Ground-state positivity for six Pauli strings on two qubits

Each site has a spin ½ with Pauli matrices X, Y, Z, and a string is a product of these. Without a trial state, bound ⟨O⟩ from below in every ground state, for
  (a) H = −X₁ − X₁X₂ − Z₁X₂ + Y₁Z₂ − X₁Y₂ − Y₁Y₂
    O = X₁
  (b) H = −2X₁ − X₁X₂ − 4Z₁X₂ + Y₁Z₂ + X₁Y₂ − 2Y₁Y₂
    O = Z₁X₂
  (c) H = 3X₁ + 2X₁X₂ + Z₁X₂ + 4Y₁Z₂ + 4X₁Y₂ + Y₁Y₂
    O = −X₁X₂

Lower bounds are rounded down. Percentages come from the rounded numbers as printed.

(a) No operator A can lower a ground state's energy E₀, so ⟨A†[H, A]⟩ = ⟨A†(H − E₀)A⟩ ≥ 0. Write Re for the Hermitian part. Squares have nonnegative means in any state. A commutator with H has mean 0 in any eigenstate. Take
  A₁ = 5Y₁Z₂ + 3iZ₁Z₂ + 2iX₂
    [H, A₁] = −10iZ₁Z₂ − 10Y₁Z₂ − 4Y₁Y₂ − 6X₁ − 6Y₂ − 4X₁Z₂ − 10iX₂
    Re(A₁†[H, A₁]) = −100 + 80X₁ + 18Z₁X₂ − 26Y₁Z₂ + 8X₁Y₂ + 70Y₁Y₂ − 12Z₂ − 12Y₁
  A₂ = 4Y₁Y₂ + 2iZ₁Y₂ + 3iX₂
    [H, A₂] = −8iZ₁Y₂ − 10Y₁Y₂ − 6Y₁Z₂ + 4X₁ − 6X₁Z₂ + 4Z₂ − 8iZ₁ − 8iX₂ − 4Y₁
    Re(A₂†[H, A₂]) = −80 + 52X₁ − 40Z₁X₂ + 58X₁Y₂ − 62Y₁Z₂ − 44Y₂ + 26Y₁Y₂
  A₃ = 11 + 4Y₁Z₂ − 6X₁Y₂ − 7Y₁Y₂ − 4iZ₁Y₂
    A₃†A₃ = 238 + 88Y₁Z₂ − 132X₁Y₂ − 154Y₁Y₂ + 48Z₁X₂ + 48Y₁ − 56X₁
  i[H, Z₁Z₂]/2 = −Y₁Z₂ − Y₂ − X₁, whose mean is 0
  i[H, Z₁Y₂]/2 = −Y₁Y₂ + Z₂ − Y₁ + X₁, whose mean is 0
Let W = 2Re(A₁†[H, A₁]) + 2Re(A₂†[H, A₂]) + A₃†A₃ − 88(i[H, Z₁Z₂]/2) + 24(i[H, Z₁Y₂]/2), and compare it with O term by term:
operator | coefficient in W | in 320·O
X₁ | 2·80 + 2·52 − 56 − 88·(−1) + 24 = 320 | 320
Z₁X₂ | 2·18 + 2·(−40) + 48 = 4 | 0
Y₁Z₂ | 2·(−26) + 2·(−62) + 88 − 88·(−1) = 0 | 0
X₁Y₂ | 2·8 + 2·58 − 132 = 0 | 0
Y₁Y₂ | 2·70 + 2·26 − 154 + 24·(−1) = 14 | 0
Z₂ | 2·(−12) + 24 = 0 | 0
Y₁ | 2·(−12) + 48 + 24·(−1) = 0 | 0
Y₂ | 2·(−44) − 88·(−1) = 0 | 0
1 | 2·(−100) + 2·(−80) + 238 = −122 | 0
So 320·O = W + 122 − 4Z₁X₂ − 14Y₁Y₂. As ⟨W⟩ ≥ 0 and no string's mean exceeds 1 in size, ⟨O⟩ ≥ (122 − 4 − 14)/320 = 0.325.

Numerically (uncertified) the mean is 0.435, of which the bound proves 75%.

(b) Take
  A₁ = 5Y₂ + 4iZ₁Z₂ + 3iX₁Z₂
    [H, A₁] = −16Y₁Z₂ − 10iX₁Z₂ − 38Y₂ − 40iZ₁Z₂ − 10iY₁X₂ − 8X₁ + 6Z₁ − 6X₂
    Re(A₁†[H, A₁]) = −380 + 64X₁ + 164X₁X₂ + 352Z₁X₂ − 100Y₁Z₂ − 98X₁Y₂ + 36Z₁Y₂ − 48Z₁
  A₂ = 9 − 11Z₁X₂ + 4X₁ − 3X₁X₂ + 2Y₁Z₂ + 3X₁Y₂ + 6iY₁X₂ + 2iY₁
    A₂†A₂ = 280 − 246Z₁X₂ − 60X₁ − 98X₁X₂ + 102Y₁Z₂ + 98X₁Y₂ + 20Z₁ − 24Z₁Y₂
  i[H, Y₁]/2 = 2Z₁ + Z₁X₂ − 4X₁X₂ − Z₁Y₂, whose mean is 0
Let W = Re(A₁†[H, A₁]) + A₂†A₂ + 14(i[H, Y₁]/2):
operator | in W | in 120·O
Z₁X₂ | 352 − 246 + 14 = 120 | 120
X₁ | 64 − 60 = 4 | 0
X₁X₂ | 164 − 98 + 14·(−4) = 10 | 0
Y₁Z₂ | −100 + 102 = 2 | 0
X₁Y₂ | −98 + 98 = 0 | 0
Z₁Y₂ | 36 − 24 + 14·(−1) = −2 | 0
Z₁ | −48 + 20 + 14·2 = 0 | 0
1 | −380 + 280 = −100 | 0
So 120·O = W + 100 − 4X₁ − 10X₁X₂ − 2Y₁Z₂ + 2Z₁Y₂. Thus ⟨O⟩ ≥ (100 − 4 − 10 − 2 − 2)/120 = 41/60 ≥ 0.6833.

Numerically the mean is 0.897, of which the bound proves 76%.

(c) Take
  A₁ = Y₂ + iY₁X₂
    [H, A₁] = −6Z₁X₂ + 4iX₁Z₂ − 4Z₁ + 2iZ₁Z₂ + 2X₁ − 8iY₁X₂ − 8Y₂ + 2Z₂
    Re(A₁†[H, A₁]) = −16 − 8X₁X₂ − 8Z₁Y₂ − 4Z₁X₂ + 4X₁Y₂ − 16Y₁Z₂ − 6X₁ − 2Y₁Y₂
  A₂ = 3Z₂ + 4iX₁Y₂ − 2iX₁X₂
    [H, A₂] = −12iX₁Y₂ − 32Z₂ − 6iZ₁Y₂ + 4Y₁ + 24iX₁X₂ + 6iY₁X₂ + 8Z₁
    Re(A₂†[H, A₂]) = −192 − 164X₁X₂ − 26Z₁X₂ + 24Y₁Z₂ + 16Z₁Y₂ − 136X₁Y₂ − 50Y₁Y₂ + 48Z₁Z₂ + 16Y₁X₂
  A₃ = 8X₁X₂ + 2Y₁Z₂ − 3X₁Y₂ + 2Y₁Y₂ + 3X₂ + 7Z₁Y₂ − 3Z₁Z₂
    A₃² = 148 + 32Z₁Y₂ − 32Z₁Z₂ + 48X₁ + 112Y₁Z₂ + 48Y₁Y₂ + 12Z₁X₂ + 40X₁X₂ + 18Y₁X₂
  i[H, Z₂]/2 = 2X₁Y₂ + Z₁Y₂ − 4X₁X₂ − Y₁X₂, whose mean is 0
Let W = 24Re(A₁†[H, A₁]) + 2Re(A₂†[H, A₂]) + 3A₃² + 80(i[H, Z₂]/2):
operator | in W | in 720·O
X₁X₂ | 24·(−8) + 2·(−164) + 3·40 + 80·(−4) = −720 | −720
Z₁Y₂ | 24·(−8) + 2·16 + 3·32 + 80 = 16 | 0
Z₁X₂ | 24·(−4) + 2·(−26) + 3·12 = −112 | 0
X₁Y₂ | 24·4 + 2·(−136) + 80·2 = −16 | 0
Y₁Z₂ | 24·(−16) + 2·24 + 3·112 = 0 | 0
X₁ | 24·(−6) + 3·48 = 0 | 0
Y₁Y₂ | 24·(−2) + 2·(−50) + 3·48 = −4 | 0
Z₁Z₂ | 2·48 + 3·(−32) = 0 | 0
Y₁X₂ | 2·16 + 3·18 + 80·(−1) = 6 | 0
1 | 24·(−16) + 2·(−192) + 3·148 = −324 | 0
So 720·O = W + 324 − 16Z₁Y₂ + 112Z₁X₂ + 16X₁Y₂ + 4Y₁Y₂ − 6Y₁X₂. Thus ⟨O⟩ ≥ (324 − 16 − 112 − 16 − 4 − 6)/720 = 17/72 ≥ 0.2361.

Numerically the mean is 0.387, of which the bound proves 61%.